A bound from hypervirial identities for a sextic potential in two dimensions

(a) A particle in two dimensions has H = −∇² + V with V = r⁶/4 + 2r⁴ + r²/2 (ħ²/2m = 1). E₀ is its lowest energy. Bound E₀ from below using only the relations between the moments of an eigenstate.
(b) As in (a), with V = r⁶/4 + 2r⁴ + r².
(c) As in (a), with V = r⁶/4 + 2r⁴ + 9r².

Bounds are rounded outwards (lower ones down, upper ones up). Gaps and percentages come from the rounded numbers as printed.

(a) The ground state has no node, so work among radial states. Here ∇²ψ = ψ″ + ψ′/r, with weight r.

In an eigenstate the commutator of H with rⁿ⁺¹ d/dr averages to zero. Eliminating ψ′² by the equation of motion leaves E⟨rⁿ⟩ = ⟨rⁿV + rⁿ⁺¹V′/(2n + 2)⟩ − (n³/(4(n + 1)))⟨rⁿ⁻²⟩. A combination of these reads E⟨w⟩ = ⟨wU⟩, and if its weight w(r) is positive then E ≥ inf U.

Here
  n = 0: E = ⟨r⁶ + 6r⁴ + r²⟩
  n = 2: E⟨r²⟩ = ⟨r⁸/2 + 10r⁶/3 + 2r⁴/3 − 2/3⟩
  n = 4: E⟨r⁴⟩ = ⟨2r¹⁰/5 + 14r⁸/5 + 3r⁶/5 − 16r²/5⟩
The weight w = r⁴ − 3r²/2 + 3/4 = (r² − 3/4)² + 3/16 gives wU = 2r¹⁰/5 + 41r⁸/20 − 73r⁶/20 + 7r⁴/2 − 49r²/20 + 1, and
  (4r⁴ − 6r² + 3)(U − 5/4) = 8r¹⁰/5 + 41r⁸/5 − 73r⁶/5 + 9r⁴ − 23r²/10 + 1/4 = (r² − 1/2)²[(169/25)(r² − 5/13)² + 8r⁶/5 + 76r⁴/25] + 7r⁴/20 ≥ 0
so E₀ ≥ 5/4 = 1.25.

Upper bound. The mean energy of any trial state is at least E₀. The state ψ = e^(−ar²/2) has ⟨rⁿ⁺²⟩/⟨rⁿ⟩ = (n + 2)/(2a), and kinetic energy a. So ⟨H⟩ = a + 3/(2a³) + 4/a² + 1/(2a), which has a minimum near a = 2.23, and a = 7/3 gives E₀ ≤ 7/3 + 81/686 + 36/49 + 3/14 = 3499/1029 < 3.401.

So 1.250 ≤ E₀ ≤ 3.401, a gap of 64% of the zero-point energy. Numerically (uncertified) E₀ ≈ 3.3385. On the same scale the lower bound misses it by 63%, and the upper by 1.9%.

(b) Here
  n = 0: E = ⟨r⁶ + 6r⁴ + 2r²⟩
  n = 2: E⟨r²⟩ = ⟨r⁸/2 + 10r⁶/3 + 4r⁴/3 − 2/3⟩
  n = 4: E⟨r⁴⟩ = ⟨2r¹⁰/5 + 14r⁸/5 + 6r⁶/5 − 16r²/5⟩
The weight w = r⁴ − 4r²/3 + 2/3 = (r² − 2/3)² + 2/9 gives wU = 2r¹⁰/5 + 32r⁸/15 − 116r⁶/45 + 20r⁴/9 − 28r²/15 + 8/9, and
  (3r⁴ − 4r² + 2)(U − 13/10) = 6r¹⁰/5 + 32r⁸/5 − 116r⁶/15 + 83r⁴/30 − 2r²/5 + 1/15 = (r² − 1/2)²[(4/15)(r² − 1)² + 6r⁶/5 + 22r⁴/3] + r⁶/10 + r⁴/15 ≥ 0
so E₀ ≥ 13/10 = 1.3.

Upper bound. The state ψ = e^(−ar²/2) has ⟨rⁿ⁺²⟩/⟨rⁿ⟩ = (n + 2)/(2a), and kinetic energy a. So ⟨H⟩ = a + 3/(2a³) + 4/a² + 1/a, which has a minimum near a = 2.31, and a = 5/2 gives E₀ ≤ 5/2 + 12/125 + 16/25 + 2/5 = 909/250 < 3.64.

So 1.30 ≤ E₀ ≤ 3.64, a gap of 66% of the zero-point energy. Numerically (uncertified) E₀ ≈ 3.567. On the same scale the lower bound misses it by 64%, and the upper by 2.0%.

(c) Here
  n = 0: E = ⟨r⁶ + 6r⁴ + 18r²⟩
  n = 2: E⟨r²⟩ = ⟨r⁸/2 + 10r⁶/3 + 12r⁴ − 2/3⟩
  n = 4: E⟨r⁴⟩ = ⟨2r¹⁰/5 + 14r⁸/5 + 54r⁶/5 − 16r²/5⟩
The weight w = r⁴ − r² + 1/3 = (r² − 1/2)² + 1/12 gives wU = 2r¹⁰/5 + 23r⁸/10 + 39r⁶/5 − 10r⁴ + 14r²/5 + 2/3, and
  (3r⁴ − 3r² + 1)(U − 2) = 6r¹⁰/5 + 69r⁸/10 + 117r⁶/5 − 36r⁴ + 72r²/5 = (45/2)r²(r² − 4/5)² + 6r¹⁰/5 + 69r⁸/10 + 9r⁶/10 ≥ 0
so E₀ ≥ 2.

Upper bound. The state ψ = e^(−ar²/2) has ⟨rⁿ⁺²⟩/⟨rⁿ⟩ = (n + 2)/(2a), and kinetic energy a. So ⟨H⟩ = a + 3/(2a³) + 4/a² + 9/a, which has a minimum near a = 3.42, and a = 7/2 gives E₀ ≤ 7/2 + 12/343 + 16/49 + 18/7 = 4413/686 < 6.433.

So 2.000 ≤ E₀ ≤ 6.433, a gap of 69% of the zero-point energy. Numerically (uncertified) E₀ ≈ 6.4246. On the same scale the lower bound misses it by 69%, and the upper by 0.13%.